Is the CCSD density matrix that of any state? 6-chlorofulvene (C₆H₅Cl) with C6–Cl at 2.9 Å, (10e, 9o)

The model geometry is planar Cs, with these bond lengths in Å: C1–C2 1.34; C1–C5 1.46; C2–C3 1.45; C3–C4 1.34; C4–C5 1.46; C5–C6 1.34; C6–Cl 1.70; C1–H1 1.07; C2–H2 1.07; C3–H3 1.07; C4–H4 1.07; C6–H5 1.08. Angles: C5–C1–C2 108°, C3–C2–C1 109°, C6–C5–C1 129°, Cl–C6–C5 124°, H1–C1–C2 128°, H2–C2–C1 127°, H3–C3–C2 124°, H4–C4–C5 124°, H5–C6–C5 122°. Dihedral: Cl–C6–C5–C1 0°. From there C6–Cl is set to 2.9 Å, the pieces moving rigidly. H is the Coulomb Hamiltonian of 10 electrons in the 9 natural orbitals of a ¹A′ CASSCF/6-31G solution, with 24 inner orbitals (23 a′, 1 a″) kept full. This finite model is defined by its integrals in double precision, and its lower bounds say nothing about the continuum.

Orbitals (Cs labels; main atomic weights):
1 (a″): Cl 3pπ
2 (a″): π(C–C); C3/C4 2p 37%, C5 2p 21%, C2 2p 18%
3 (a″): π(C1–C2, C3–C4); C1 2p 33%, C4 2p 32%, C2 2p 19%
4 (a″): π(C5–C6); C6 2p 44%, C5 2p 27%
5 (a′): σ(C6–Cl); Cl 3p 59%, C6 2p 32%
6 (a′): σ*(C6–Cl); C6 2p 44%, Cl 3p 41%
7 (a″): mixed π; C6 2p 35%, C3 2p 14%, C2 2p 14%
8 (a″): π*(C–C); C3 2p 33%, C2 2p 32%, C4 2p 18%
9 (a″): π*(C–C); C5 2p 40%, C1 2p 19%, C4 2p 17%

The determinant Φ with occupations |222220000⟩ lies at −689.2780 hartree. E is H's lowest singlet eigenvalue, in millihartree (mEh) from there, and −E will be called the correlation energy. Which positivity conditions do the CCSD moments break, and does that take the CCSD energy below E?

Energy bounds are rounded outwards (lower ones down, upper ones up), and the Hartree–Fock, MP2, CCSD and CCSD(T) energies towards E. The bounds' gaps, and the percentages that follow, come from the printed numbers.

⟨H⟩ is linear in the one- and two-electron density matrices (the moments), so its minimum under conditions that every state obeys is a lower bound, here certified in interval arithmetic. The minimizing moments are called the optimum. With annihilators a, occupations n = a†a and their total N, ⟨B†B⟩ ≥ 0 for any linear combination B of monomials aa (D), a†a† (Q) or a†a (G). For aaa (T1) or a†aa (T2), the three-electron terms cancel in ⟨B†B + BB†⟩ ≥ 0. The moments are spin-invariant, and obey the sum rules ⟨X(N − 10)⟩ = ⟨XS_z⟩ = 0 for X = 1 or a†a.

Full CI (2,744 ¹A′ functions) gives a state Ψ with the leading weights |222220000⟩ 0.684, |222202000⟩ 0.159, |222020200⟩ 0.024, |211220110⟩ 0.014, |222111100⟩ 0.013, |220220200⟩ 0.0097. Ψ proves E ≤ −182.863 and is numerically exact, so a lower bound's gap to that is its own slack. MP2, CCSD (iterated from the CISD amplitudes) and CCSD(T) are floating-point values for the same H, on the restricted Hartree–Fock solution that Φ relaxes to. Its HOMO–LUMO gap is 0.30 hartree. In mEh from Φ, it lies at −6.714, MP2 at −104.061, CCSD at −180.909 and CCSD(T) at −183.555.

The CCSD moments are symmetrized matrix elements between its left (Λ) and right states. They obey the sum rules and give its energy, but since the two states differ, squares need not be positive. Like the optima, they are uncertified. In this selection, n with no arrow counts both spins, and S is an orbital's spin.
rounded mean of | Ψ | CCSD | DQG+T1+T2 | DQG
n₁ | 2.000 | 2.000 | 1.999 | 1.995
n₂ | 1.942 | 1.943 | 1.941 | 1.939
n₃ | 1.885 | 1.888 | 1.883 | 1.837
n₄ | 1.862 | 1.861 | 1.858 | 1.835
n₅ | 1.610 | 1.605 | 1.611 | 1.627
n₆ | 0.391 | 0.395 | 0.391 | 0.407
n₇ | 0.173 | 0.173 | 0.177 | 0.204
n₈ | 0.071 | 0.068 | 0.072 | 0.080
n₉ | 0.067 | 0.068 | 0.068 | 0.076
a†₆↑a†₆↓a₅↓a₅↑ | −0.384 | −0.385 | −0.382 | −0.374
a†₇↑a†₇↓a₄↓a₄↑ | −0.166 | −0.166 | −0.168 | −0.198
a†₇↑a†₇↓a₃↓a₃↑ | −0.105 | −0.108 | −0.105 | −0.069
S₇·S₉ | −0.023 | −0.024 | −0.022 | −0.016
S₇·S₈ | −0.020 | −0.021 | −0.020 | −0.019

An eigenvalue is the least value of a condition's mean square over B with coefficients of norm 1. For the CCSD moments:
condition | eigenvalue | its operator B
D | −0.0026 | 0.60 a₇↓a₆↑ − 0.60 a₇↑a₆↓ + 0.36 a₉↓a₆↑ − 0.36 a₉↑a₆↓ + 0.12 a₅↓a₄↑ + …
Q | −0.0028 | 0.67 a†₄↑a†₅↓ − 0.67 a†₄↓a†₅↑ − 0.17 a†₂↑a†₅↓ + 0.17 a†₂↓a†₅↑ + 0.11 a†₆↑a†₇↓ + …
G | −0.0047 | 0.45 a†₅↑a₆↑ + 0.45 a†₅↓a₆↓ − 0.42 a†₄↑a₇↑ − 0.42 a†₄↓a₇↓ − 0.22 a†₄↑a₉↑ + …
T1 | −0.0026 | 0.60 a₇↓a₆↑a₁↑ − 0.59 a₇↑a₆↓a₁↑ + 0.36 a₉↓a₆↑a₁↑ − 0.36 a₉↑a₆↓a₁↑ + 0.12 a₅↓a₄↑a₁↑ + …
T2 | −0.015 | 0.51 a†₅↓a₆↓a₆↑ − 0.47 n₆↑a₅↑ − 0.46 n₆↓a₅↑ + 0.36 n₅↓a₅↑ − 0.15 n₇↓a₅↑ + …

CCSD violates D, for example on orbitals 5 [σ(C6–Cl)] and 6 [σ*(C6–Cl)]. Take B₁ = a₅↓a₅↑ and B₂ = a₆↓a₆↑.
rounded mean of | Ψ | CCSD
B₁†B₁ = n₅↑n₅↓ | 0.7960 | 0.7913
B₂†B₂ = n₆↑n₆↓ | 0.1864 | 0.1861
B₁†B₂ = a†₅↑a†₅↓a₆↓a₆↑ | −0.3840 | −0.3847
In the last column the cross term's size exceeds the Cauchy–Schwarz limit √(0.7913×0.1861) = 0.3837. For B = B₁ + 2B₂, ⟨B†B⟩ = 0.7913 + 4×0.1861 − 4×0.3847 = −0.0031, against 0.0056 in Ψ.

CCSD violates Q, for example on orbitals 5 [σ(C6–Cl)] and 6 [σ*(C6–Cl)]. Take B₁ = a†₆↑a†₆↓ and B₂ = a†₅↑a†₅↓.
rounded mean of | Ψ | CCSD
B₁†B₁ = (1−n₆↑)(1−n₆↓) = 1 − n₆↑ − n₆↓ + n₆↑n₆↓ | 0.7957 | 0.7912
B₂†B₂ = (1−n₅↑)(1−n₅↓) = 1 − n₅↑ − n₅↓ + n₅↑n₅↓ | 0.1861 | 0.1860
B₁†B₂ = a₆↓a₆↑a†₅↑a†₅↓ = a†₅↑a†₅↓a₆↓a₆↑ | −0.3840 | −0.3847
In the last column the cross term's size exceeds the Cauchy–Schwarz limit √(0.7912×0.1860) = 0.3836. For B = B₁ + 2B₂, ⟨B†B⟩ = 0.7912 + 4×0.1860 − 4×0.3847 = −0.0036, against 0.0041 in Ψ.

CCSD violates G, for example on orbitals 4 [π(C5–C6)], 5 [σ(C6–Cl)], 6 [σ*(C6–Cl)] and 7 [mixed π]. Take B₁ = a†₆↓a₄↓ and B₂ = a†₅↑a₇↑.
rounded mean of | Ψ | CCSD
B₁†B₁ = n₄↓(1−n₆↓) = n₄↓ − n₄↓n₆↓ | 0.7534 | 0.7399
B₂†B₂ = (1−n₅↑)n₇↑ = n₇↑ − n₅↑n₇↑ | 0.0202 | 0.0060
B₁†B₂ = a†₄↓a₆↓a†₅↑a₇↑ = a†₄↓a†₅↑a₇↑a₆↓ | −0.0601 | −0.0701
In the last column the cross term's size exceeds the Cauchy–Schwarz limit √(0.7399×0.0060) = 0.0666. For B = B₁ + 9B₂, ⟨B†B⟩ = 0.7399 + 81×0.0060 − 18×0.0701 = −0.0359, against 1.3078 in Ψ.

CCSD violates T1, for example on orbitals 1 [Cl 3pπ], 5 [σ(C6–Cl)] and 6 [σ*(C6–Cl)]. Take B₁ = a₅↓a₅↑a₁↑ and B₂ = a₆↓a₆↑a₁↑ (braces are anticommutators).
rounded mean of | Ψ | CCSD
{B₁†, B₁} = n₁↑n₅↑n₅↓ + (1−n₁↑)(1−n₅↑)(1−n₅↓) = 1 − n₁↑ − n₅↑ − n₅↓ + n₁↑n₅↑ + n₁↑n₅↓ + n₅↑n₅↓ | 0.7959 | 0.7912
{B₂†, B₂} = n₁↑n₆↑n₆↓ + (1−n₁↑)(1−n₆↑)(1−n₆↓) | 0.1862 | 0.1860
{B₁†, B₂} = [n₁↑ + (1−n₁↑)]a†₅↑a†₅↓a₆↓a₆↑ = a†₅↑a†₅↓a₆↓a₆↑ | −0.3840 | −0.3847
In the last column the cross term's size exceeds the Cauchy–Schwarz limit √(0.7912×0.1860) = 0.3836. For B = B₁ + 2B₂, ⟨B†B + BB†⟩ = 0.7912 + 4×0.1860 − 4×0.3847 = −0.0036, against 0.0047 in Ψ.

CCSD violates T2, for example on orbitals 1 [Cl 3pπ], 5 [σ(C6–Cl)] and 6 [σ*(C6–Cl)]. Take B₁ = a†₁↓a₆↓a₆↑ and B₂ = a†₁↓a₅↓a₅↑.
rounded mean of | Ψ | CCSD
{B₁†, B₁} = (1−n₁↓)n₆↑n₆↓ + n₁↓(1−n₆↑)(1−n₆↓) = n₁↓ − n₁↓n₆↑ − n₁↓n₆↓ + n₆↑n₆↓ | 0.7958 | 0.7913
{B₂†, B₂} = (1−n₁↓)n₅↑n₅↓ + n₁↓(1−n₅↑)(1−n₅↓) | 0.1862 | 0.1860
{B₁†, B₂} = [(1−n₁↓) + n₁↓]a†₆↑a†₆↓a₅↓a₅↑ = a†₆↑a†₆↓a₅↓a₅↑ | −0.3840 | −0.3847
In the last column the cross term's size exceeds the Cauchy–Schwarz limit √(0.7913×0.1860) = 0.3836. For B = B₁ + 2B₂, ⟨B†B + BB†⟩ = 0.7913 + 4×0.1860 − 4×0.3847 = −0.0035, against 0.0046 in Ψ.

The lower bounds L are:
conditions | L | gap over −E | seconds
DQ | −1178.361 | 544% | 0.5
DQG | −199.071 | 8.9% | 0.6
DQG+T1 | −189.245 | 3.5% | 1.4
DQG+T1+T2 | −183.656 | 0.43% | 14
Each comes with an identity ⟨H⟩ − L = a sum of squares, which holds for any moments that obey the sum rules. Split by condition, the certificates found give, in mEh:
certificate | moments | D | Q | G | T1 | T2 | rounding | ⟨H⟩ − L
DQ | Ψ | 97.125 | 898.372 | – | – | – | 0.001 | 995.498
DQ | CCSD | 97.752 | 899.701 | – | – | – | −0.001 | 997.452
DQG | Ψ | 3.525 | 2.144 | 10.537 | – | – | 0.002 | 16.208
DQG | CCSD | 3.329 | 1.916 | 12.917 | – | – | 0.000 | 18.162
DQG+T1 | Ψ | 0.322 | 0.303 | 2.527 | 3.229 | – | 0.001 | 6.382
DQG+T1 | CCSD | 0.339 | 0.139 | 4.155 | 3.704 | – | −0.001 | 8.336
DQG+T1+T2 | Ψ | 0.009 | 0.037 | 0.188 | 0.038 | 0.519 | 0.002 | 0.793
DQG+T1+T2 | CCSD | 0.015 | 0.115 | 0.880 | 0.067 | 1.671 | −0.001 | 2.747

CCSD is at least 1.954 mEh above E (about 1.1% of −E), although no state has its moments. CCSD(T) lies within the last pair of printed bounds, which do not say on which side of E it is. MP2 is at least 78.802 mEh above E (about 43% of −E).